Does a stack of three dielectric layers reflect at every angle up to 45°?

An infinite stack of period 1 has thicknesses d = 0.3, 0.3 and 0.4 and permittivities ε = 8, 5 and 2. Let ν be the period over the vacuum wavelength, and λ = (2πν)². Light that has angle θ in vacuum obeys −(p u′)′ = λ w u, with p = 1 and w = ε − sin²θ for TE waves, or p = 1/ε and w = 1 − sin²θ/ε for TM waves. The first gap runs from ν₁ to ν₂. Is any frequency in it for both polarizations and all θ ≤ 45°?

Bounds are rounded outwards (lower ones down, upper ones up). Percentages come from the printed numbers.

As θ grows w falls, so by min–max every edge rises, and only ν₂ at 0° and ν₁ at 45° matter. At 0° the two polarizations have the same bands, so start there with TE. The edges are the two lowest antiperiodic eigenvalues λⱼ = 1/xⱼ, and by Hadamard's theorem the period's transfer matrix has (2 + tr T)/4 = Π(1 − λxⱼ). A layer with r = d/p, m = wd and φ² = λrm multiplies (u, pu′) by [[cos φ, r sin φ/φ], [−λm sin φ/φ, cos φ]]. The running product T is a power series with exact rational coefficients, shown here cut short and rounded:

through layer | r | m | T₁₁ | T₁₂ | T₂₁ | T₂₂
1 | 0.3 | 2.4 | 1 − 0.36λ + 0.0216λ² | 0.3 − 0.036λ | −2.4λ + 0.288λ² | 1 − 0.36λ + 0.0216λ²
2 | 0.3 | 1.5 | 1 − 1.305λ + 0.25144λ² | 0.6 − 0.234λ | −3.9λ + 1.4805λ² | 1 − 1.035λ + 0.19879λ²
3 | 0.4 | 0.8 | 1 − 3.025λ + 1.1399λ² | 1 − 0.76533λ | −4.7λ + 3.1912λ² | 1 − 1.675λ + 0.58145λ²

The full, unrounded product has
(2 + tr T)/4 ≈ 1 − 1.175 λ + 0.4303396 λ² − 0.06250351 λ³ + 0.004854660 λ⁴ − 0.0002345251 λ⁵ + …

The xⱼ are the Green's operator's eigenvalues, all positive, and Newton's identities give its traces sₙ = Σ xⱼⁿ:
s₁ = Σr Σm/4 = 1×4.7/4 = 1.175
s₂ ≈ 1.175 s₁ − 0.4303396 × 2 ≈ 0.5199458
s₃ ≈ 1.175 s₂ − 0.4303396 s₁ + 0.06250351 × 3 ≈ 0.2927978
s₄ ≈ 1.175 s₃ − 0.4303396 s₂ + 0.06250351 s₁ − 0.004854660 × 4 ≈ 0.1743071
s₅ ≈ 1.175 s₄ − 0.4303396 s₃ + 0.06250351 s₂ − 0.004854660 s₁ + 0.0002345251 × 5 ≈ 0.1067752

Since x₁ ≤ s₁, ν₁ ≥ 0.146 (Lyapunov, Krein). The ratio sₙ/sₙ₋₁ bounds x₁ from below, being a weighted mean of the xⱼ. Likewise the roots of (s₃ − xs₂)(s₅ − xs₄) = (s₄ − xs₃)² are Ritz values, and bound x₁ and x₂ from below. From these s₂ to s₅, x² − 0.914462x + 0.179721 ≈ 0, so x₁ ≥ 0.62851 and x₂ ≥ 0.285. Each leaves less of s₅ for the other: x₁⁵ + x₂⁵ ≤ s₅, with x₂ ≤ x₁, gives x₁ ≤ 0.63702 and x₂ ≤ 0.388. The exact traces confirm all four. Without rounding, in terms of ν = 1/(2π√x), and ending at other traces, against a true gap of about 0.07524 (uncertified, from the roots of 2 + tr T):

last trace | ν₁ | ν₂ | share of the gap proved
1 | ≥ 0.146 | ≥ 0.207 | none
2 | [0.187, 0.240] | ≥ 0.222 | none
3 | [0.195, 0.213] | ≥ 0.228 | 19.9%
4 | [0.1980, 0.2050] | [0.236, 0.480] | 41.2%
5 | [0.1994, 0.2008] | [0.255, 0.298] | 72.0%
6 | [0.19981, 0.19994] | [0.2705, 0.2782] | 93.8%
7 | [0.1998520, 0.1998619] | [0.2743, 0.2756] | 98.9%
8 | [0.1998553, 0.1998562] | [0.27498, 0.27517] | 99.8%
9 | [0.1998556, 0.1998557] | [0.275081, 0.275108] | 99.98%

For TM at 45°:

through layer | r | m | T₁₁ | T₁₂ | T₂₁ | T₂₂
1 | 2.4 | 0.28125 | 1 − 0.3375λ + 0.018984λ² | 2.4 − 0.27λ | −0.28125λ + 0.031641λ² | 1 − 0.3375λ + 0.018984λ²
2 | 1.5 | 0.27 | 1 − 0.961875λ + 0.1701λ² | 3.9 − 1.3635λ | −0.55125λ + 0.19794λ² | 1 − 1.188λ + 0.21080λ²
3 | 0.8 | 0.3 | 1 − 1.5229λ + 0.46392λ² | 4.7 − 2.8139λ | −0.85125λ + 0.56466λ² | 1 − 2.478λ + 0.81161λ²

The full, unrounded product has
(2 + tr T)/4 ≈ 1 − 1.00021875 λ + 0.3188831 λ² − 0.04041664 λ³ + 0.002739908 λ⁴ − 0.0001155255 λ⁵ + …

s₁ = Σr Σm/4 = 4.7×0.85125/4 = 1.00021875
s₂ ≈ 1.00021875 s₁ − 0.3188831 × 2 ≈ 0.3626713
s₃ ≈ 1.00021875 s₂ − 0.3188831 s₁ + 0.04041664 × 3 ≈ 0.1650477
s₄ ≈ 1.00021875 s₃ − 0.3188831 s₂ + 0.04041664 s₁ − 0.002739908 × 4 ≈ 0.07889990
s₅ ≈ 1.00021875 s₄ − 0.3188831 s₃ + 0.04041664 s₂ − 0.002739908 s₁ + 0.0001155255 × 5 ≈ 0.03878131

From these s₂ to s₅, x² − 0.758829x + 0.127783 ≈ 0, so x₁ ≥ 0.50658 and x₂ ≥ 0.252. Then x₁ ≤ 0.51930 and x₂ ≤ 0.353. The exact traces confirm all four. Without rounding, in terms of ν = 1/(2π√x), and ending at other traces, against a true gap of about 0.066054:

last trace | ν₁ | ν₂ | share of the gap proved
1 | ≥ 0.159 | ≥ 0.225 | none
2 | [0.205, 0.265] | ≥ 0.243 | none
3 | [0.214, 0.236] | ≥ 0.247 | 16.7%
4 | [0.218, 0.229] | [0.253, 0.547] | 36.3%
5 | [0.2208, 0.2237] | [0.268, 0.317] | 67.1%
6 | [0.22173, 0.22204] | [0.2829, 0.2917] | 92.1%
7 | [0.221835, 0.221862] | [0.2871, 0.2885] | 98.8%
8 | [0.2218447, 0.2218470] | [0.28778, 0.28798] | 99.8%
9 | [0.2218455, 0.2218458] | [0.287883, 0.287910] | 99.97%

So ν₁ at 45° lies in [0.2218455, 0.2218458] for TM, and nine traces likewise put it in [0.20825, 0.20826] for TE, against [0.275081, 0.275108] for ν₂ at 0°. Hence 0.2218458 < ν < 0.275081 is in the gap throughout, which is 71% of the gap proved at 0°.